Effective mass along ∇x from the ground state's density, in a simple cubic lattice with space group Pm3̄n

In the infinite continuum, H = −∇² + (∇²√ρ)/√ρ has ground state √ρ, where

ρ = 1 + 0.08 C₁ − 0.3 C₂
C₁ = cos 2x cos y − cos 2x cos z + cyclic
C₂ = cos 2x cos y cos z + cyclic

For small k along ∇x the lowest band is φ|k|². Bound φ = m/m*, which is also a mean-field condensate's superfluid fraction at this density. “+ cyclic” adds the two images, under x → y → z → x, of all the terms before it in its sum.

Bounds are rounded outwards (lower ones down, upper ones up). Percentages come from the printed numbers.

For periodic u, the state √ρ exp(iκ(x + u)) has energy κ²J, where J = ⟨ρ|∇(x + u)|²⟩ is a mean over the cell. The best u is exact to order κ², so φ = min J. Subdividing the cell proves 0.09 ≤ ρ ≤ 1.46, so φ ≥ 0.09. By Cauchy–Schwarz, any conserved current also gives a lower bound. A uniform one gives φ ≥ 1/⟨1/ρ⟩ ≥ 0.93, and straight streamlines (Leggett) the mean of each line's harmonic mean, φ ≥ 0.94. At fixed x, ρ averages to 1, so no u(x) improves on φ ≤ 1.

Any u has a residual r = ∇·ρ∇(x + u), and correcting it would lower J by exactly ⟨r (−∇·ρ∇)⁻¹ r⟩. Replacing ρ there by its extremes puts the minimum between J − R/0.09 and J − R/1.46, where R = ⟨r (−∇²)⁻¹ r⟩. These 33 waves are needed, with −∇²f = tf:

wave | t | mean square
f₁ = sin 2x cos y − sin 2x cos z | 5 | 1/2
f₂ = sin x cos 2y − sin x cos 2z | 5 | 1/2
f₃ = sin 2x cos y cos z | 6 | 1/8
f₄ = sin x cos 2y cos z + sin x cos y cos 2z | 6 | 1/4
f₅ = sin x cos y + sin x cos z | 2 | 1/2
f₆ = sin 2x | 4 | 1/2
f₇ = sin 2x cos 2y + sin 2x cos 2z | 8 | 1/2
f₈ = sin 2x cos 2y cos z − sin 2x cos y cos 2z | 9 | 1/4
f₉ = sin 3x cos y + sin 3x cos z | 10 | 1/2
f₁₀ = sin x cos 3y + sin x cos 3z | 10 | 1/2
f₁₁ = sin x cos 3y cos z − sin x cos y cos 3z | 11 | 1/4
f₁₂ = sin 2x cos 2y cos 2z | 12 | 1/8
f₁₃ = sin 3x cos 2y − sin 3x cos 2z | 13 | 1/2
f₁₄ = sin 2x cos 3y − sin 2x cos 3z | 13 | 1/2
f₁₅ = sin 3x cos 2y cos z + sin 3x cos y cos 2z | 14 | 1/4
f₁₆ = sin 2x cos 3y cos z + sin 2x cos y cos 3z | 14 | 1/4
f₁₇ = sin x cos 3y cos 2z + sin x cos 2y cos 3z | 14 | 1/4
f₁₈ = sin 4x | 16 | 1/2
f₁₉ = sin 4x cos y − sin 4x cos z | 17 | 1/2
f₂₀ = sin 2x cos 3y cos 2z − sin 2x cos 2y cos 3z | 17 | 1/4
f₂₁ = sin x cos 4y − sin x cos 4z | 17 | 1/2
f₂₂ = sin 4x cos y cos z | 18 | 1/8
f₂₃ = sin 3x cos 3y + sin 3x cos 3z | 18 | 1/2
f₂₄ = sin 3x cos 3y cos z − sin 3x cos y cos 3z | 19 | 1/4
f₂₅ = sin 4x cos 2y + sin 4x cos 2z | 20 | 1/2
f₂₆ = sin 2x cos 4y + sin 2x cos 4z | 20 | 1/2
f₂₇ = sin 4x cos 2y cos z − sin 4x cos y cos 2z | 21 | 1/4
f₂₈ = sin 2x cos 4y cos z − sin 2x cos y cos 4z | 21 | 1/4
f₂₉ = sin x cos 4y cos 2z − sin x cos 2y cos 4z | 21 | 1/4
f₃₀ = sin 3x cos 3y cos 2z + sin 3x cos 2y cos 3z | 22 | 1/4
f₃₁ = sin 2x cos 3y cos 3z | 22 | 1/8
f₃₂ = sin 4x cos 2y cos 2z | 24 | 1/8
f₃₃ = sin 2x cos 4y cos 2z + sin 2x cos 2y cos 4z | 24 | 1/4

∇x·∇C₁ = −2 f₁ + f₂ and ∇x·∇C₂ = −2 f₃ − f₄. So u = 0 has r = −0.16 f₁ + 0.08 f₂ + 0.6 f₃ + 0.3 f₄ and R = 0.16²×(1/2)/5 + 0.08²×(1/2)/5 + 0.6²×(1/8)/6 + 0.3²×(1/4)/6 ≈ 0.01445, giving 0.839 ≤ φ ≤ 0.991, which gains nothing from below. Next vary u in f₁, f₃ and f₄.

−∇·(C₁∇f₁) = 3 f₃ + (3/2) f₄ − (1/4) f₅ − 2 f₇ − (5/4) f₉ − (5/4) f₁₀ − 6 f₁₂ + (7/2) f₁₅ + (7/2) f₁₆ + 4 f₁₈ − 9 f₂₂ − (9/4) f₂₃ + (5/2) f₂₅
−∇·(C₂∇f₁) = −(1/2) f₂ + (5/4) f₁₁ − (3/2) f₁₃ − 2 f₁₉ + (9/4) f₂₄ + (5/2) f₂₇
−∇·(C₁∇f₃) = (3/4) f₁ − (5/4) f₈ − (3/2) f₁₁ + (7/4) f₁₄ − (9/4) f₁₉ + (9/4) f₂₀ − (5/2) f₂₄ + (11/4) f₂₇
−∇·(C₂∇f₃) = (3/8) f₄ + (1/8) f₅ + (5/8) f₉ + (5/8) f₁₀ + (7/8) f₁₅ + (7/8) f₁₇ + f₁₈ + (9/8) f₂₃ + (5/4) f₂₅ + (11/8) f₃₀ + (3/2) f₃₂
−∇·(C₁∇f₄) = (3/4) f₁ + (5/4) f₈ − (3/2) f₁₁ − (7/4) f₁₃ − (9/4) f₂₀ + (9/4) f₂₁ + (5/2) f₂₄ − (11/4) f₂₈ + (11/4) f₂₉
−∇·(C₂∇f₄) = (3/4) f₃ − (3/8) f₄ − (1/8) f₅ + (1/2) f₆ + (1/2) f₇ + (5/8) f₉ − (5/8) f₁₀ + (7/8) f₁₅ + (7/4) f₁₆ − (7/8) f₁₇ + (9/8) f₂₃ + (5/4) f₂₆ + (11/8) f₃₀ + (11/4) f₃₁ + (3/2) f₃₃

With coefficients c₁, c₃ and c₄, J = 1 + 0.16 c₁ − 0.15 c₃ − 0.15 c₄ + 2.5 c₁² + 0.06 c₁c₃ + 0.06 c₁c₄ + 0.75 c₃² − 0.05625 c₃c₄ + 1.528125 c₄². Near its minimum, u = −0.03 f₁ + 0.1 f₃ + 0.05 f₄ has J ≈ 0.9857 and
r = −0.019 f₁ + 0.0845 f₂ + 0.01845 f₃ + 0.009225 f₄ + 0.001275 f₅ + 0.0075 f₆ + 0.0027 f₇ + 0.005 f₈ + 0.025125 f₉ + 0.006375 f₁₀ + 0.00675 f₁₁ − 0.0144 f₁₂ + 0.0205 f₁₃ − 0.014 f₁₄ + 0.047775 f₁₅ + 0.03465 f₁₆ + 0.013125 f₁₇ + 0.0396 f₁₈ + 0.036 f₁₉ − 0.009 f₂₀ − 0.009 f₂₁ − 0.0216 f₂₂ + 0.045225 f₂₃ − 0.01025 f₂₄ + 0.0435 f₂₅ + 0.01875 f₂₆ − 0.0445 f₂₇ + 0.011 f₂₈ − 0.011 f₂₉ + 0.061875 f₃₀ + 0.04125 f₃₁ + 0.045 f₃₂ + 0.0225 f₃₃.
Then R ≈ 0.00120 (its largest parts being 60% from f₂, 4.7% from f₂₃ and 4.1% from f₁₈), so 0.972 ≤ φ ≤ 0.985. The best u has the symmetry of ∇x·∇ρ, and all such waves up to a cutoff give:

symmetrized waves in u | J ≤ | φ ≥ | φ ≤ | width/(1 − φ) | time
6 with t ≤ 6 | 0.9850 | 0.9795 | 0.9847 | 33% | 9 ms
14 with t ≤ 13 | 0.9849 | 0.9799 | 0.9846 | 30% | 6 ms
32 with t ≤ 22 | 0.98436 | 0.98356 | 0.98432 | 4.8% | 9 ms
72 with t ≤ 40 | 0.98428 | 0.98409 | 0.98427 | 1.1% | 3 ms
160 with t ≤ 68 | 0.984255 | 0.984228 | 0.984253 | 0.16% | 7 ms
357 with t ≤ 117 | 0.9842502 | 0.9842472 | 0.9842500 | 0.018% | 33 ms
553 with t ≤ 160 | 0.98424968 | 0.98424896 | 0.98424964 | 0.0043% | 0.1 s

So 1.01600240 ≤ m*/m ≤ 1.01600311. Second order in ρ − 1 gives 1 − 0.01445, which is provably too high, by about 8.3% of 1 − φ.

Changing the modulation gives:

ρ | second order | certified φ
1 + 0.04 C₁ − 0.15 C₂ | 0.9964 | [0.9962, 0.9963]
1 − 0.04 C₁ + 0.15 C₂ | 0.9964 | [0.9964, 0.9965]
1 − 0.3 C₂ | 0.9888 | [0.9880, 0.9881]
1 + 0.08 C₁ | 0.9968 | [0.9967, 0.9968]